Delsarte–Yudin and Cohn–Woo three-point bounds for 7 axes on ℝP² with the frame potential (1 − r²)⁵

N = 7 undirected axes in ℝ³ act as classical particles. Two at an angle θ have the distance r = sin θ. The energy E sums (1 − r²)⁵ over all 21 pairs, and E₀ is its minimum.

Bounds are rounded outwards (lower ones down, upper ones up) after allowing for numerical error, which can move even a round value. The percentages that pairs and triples leave or close come from the printed bounds.

With t = cos²θ, a pair has f(t) = t⁵. The zonal polynomials of ℝP² are P₁ = (3t − 1)/2, P₂ = (35t² − 30t + 3)/8, P₃ = (231t³ − 315t² + 105t − 5)/16, P₄ = (6435t⁴ − 12012t³ + 6930t² − 1260t + 35)/128, … By the addition theorem, each structure factor S_k = 1 + (2/7) Σ_pairs P_k(t) is a sum of squares. For h = Σ c_k P_k,
E = 24.5 c₀ − 3.5 h(1) + Σ_pairs (f − h) + 3.5 Σ_(k≥1) c_k S_k,
so E₀ ≥ 24.5 c₀ − 3.5 h(1) if h ≤ f and c₁, c₂, … ≥ 0.

Where should h touch f? The uniform moments are ⟨t^j⟩ = 1/3, 1/5, 1/7, … If S₁ to S_m vanished, a particle's 6 partners would have Σ t^j = 7⟨t^j⟩ − 1 = 4/3, 2/5, 0, … up to j = m. Rule m, the Gauss or Radau quadrature for these sums, puts w partners at each root t of a polynomial. As f's derivatives are nonnegative, its Hermite interpolant there is an h ≤ f. Each has c_k ≥ 0, and proves E₀ ≥ 3.5 Σ w f. The last column is the rule's own 1 + Σ w P_(m+1)(t), which no real configuration can make negative. All entries are calculated from the unrounded t and w.
m | polynomial | t (w) | f(t) | lower bound | S_(m+1)
1 | 9t − 2 | 2/9 (6) | 0.0005419 | 0.0113 | −0.45
2 | t(10t − 3) | 0 (1.56), 3/10 (4.44) | 0, 0.002430 | 0.0377 | 1.7
At m = 3, 35t² + 30t − 9 has a root outside (0, 1). Rule 2 has S₄ = 1.7, S₅ = −0.56, S₆ = 2.0, S₇ = 1.2, S₈ = 0.36. Imposing S_k ≥ 0 up to k = 14 gives 0.04253.

For an explicit h of degree 2, round the nodes to 0, 0.3, 0.3 (doubled where h is tangent). Calculated unrounded and shown to 5 decimals, f's divided differences are
order 0: 0, 0.00243, 0.00243
order 1: 0.0081, 0.0405
order 2: 0.108
h = 0.0081t + 0.108t(t − 0.3)
= −0.0243t + 0.108t²
= 0.0135 + 0.04551 P₁ + 0.02469 P₂.
Here f − h = t(t − 0.3)² f⁽³⁾(ξ)/6 ≥ 0, h(1) = 0.0837 and E₀ ≥ 0.037.

Could real particles follow rule 2? Call its shells A, B. The polynomials ℓ_a = Σ ℓ_ak P_k that are 1 on shell a and 0 on the others are −0.1111 − 2.2222 P₁, 1.1111 + 2.2222 P₁. Sums of their products would be uniform averages, so a pair in shell c, at t, would carry 7 Σ ℓ_ak ℓ_bk P_k(t)/n_k − ℓ_a(1)δ_bc − ℓ_b(1)δ_ac triangles with the other sides a and b, where n_k = 1, 5 counts harmonics. The table uses the unrounded t and ℓ.
ab on c | Gram determinant (best signs) | count
AA on A | 1 | 1.296
AB on A | 0.7 | −0.741
BB on A | 0.4 | 5.185
AA on B | 0.7 | −0.259
AB on B | 0.4 | 1.815
BB on B | 0.429 | 1.63
The count is negative for AB on A and AA on B.

For three distinct particles x, y, z let u = x·y, v = x·z, p = y·z − uv and q = (1 − u²)(1 − v²). The zonal polynomials of the azimuths about x become Q₀ = 1, Q₁ = p, Q₂ = 2p² − q, Q₃ = 4p³ − 3pq, Q₄ = 8p⁴ − 8p²q + q², Q₅ = 16p⁵ − 20p³q + 5pq², … Averaged over triples, for i, j of the parity of k, M_k[i, j] = 5⟨u^i v^j Q_k⟩ + ⟨u^(i+j) (1 − u²)^k⟩ is positive semidefinite, by the same addition theorem, and the Gram determinant requires q ≥ p². A semidefinite program adds this up to total degree D, and interval arithmetic verifies its bound.
D | moments | nearest shells t (w) with w > 0.06, uncertified | lower bound | seconds
8 | 14 | 0 (1), 0.1 (1.2), 0.32 (3.8) | 0.04516 | 0.1
12 | 33 | 0.04 (1.8), 0.16 (0.7), 0.33 (3.5) | 0.049178 | 0.3
16 | 63 | 0 (0.9), 0.11 (1.7), 0.33 (3.4) | 0.04948429 | 3.6
At D = 12 the partners aren't all resolved into sharp shells. Each t is a group's mean, and the rms spread about the means is 0.02.

The best of 1000 numerical descents has, numerically, the point group Oh, 2 kinds of site (4 + 3) and the Delaunay coordinations 4 (×3), 6 (×4). Its pairs lie at t = 0 (×3), 1/9 (×6), 1/3 (×12), where f = 0, 1.694×10⁻⁵, 0.004115. Its verified energy gives 0.04948429 ≤ E₀ ≤ 0.04948433. Pairs alone leave 14% of the upper bound. Triples close 37.8% of that at D = 8, 95.6% at D = 12 and over 99.9% at D = 16, leaving 8.1×10⁻⁵%.

At D = 12 the gain over pairs (uncertified) falls to under 1% without M₁, under 1% without M₂, 9% without M₃ and 94% without M₅. It stays above 95% without any one of q ≥ p², M₀ and M₄. These tests don't cover the other constraints. At D = 16, no pair's slack can exceed the gap, so interval bounds on it show that a ground state has every r in [0.815, 0.817], [0.942, 0.944] or [0.999, 1].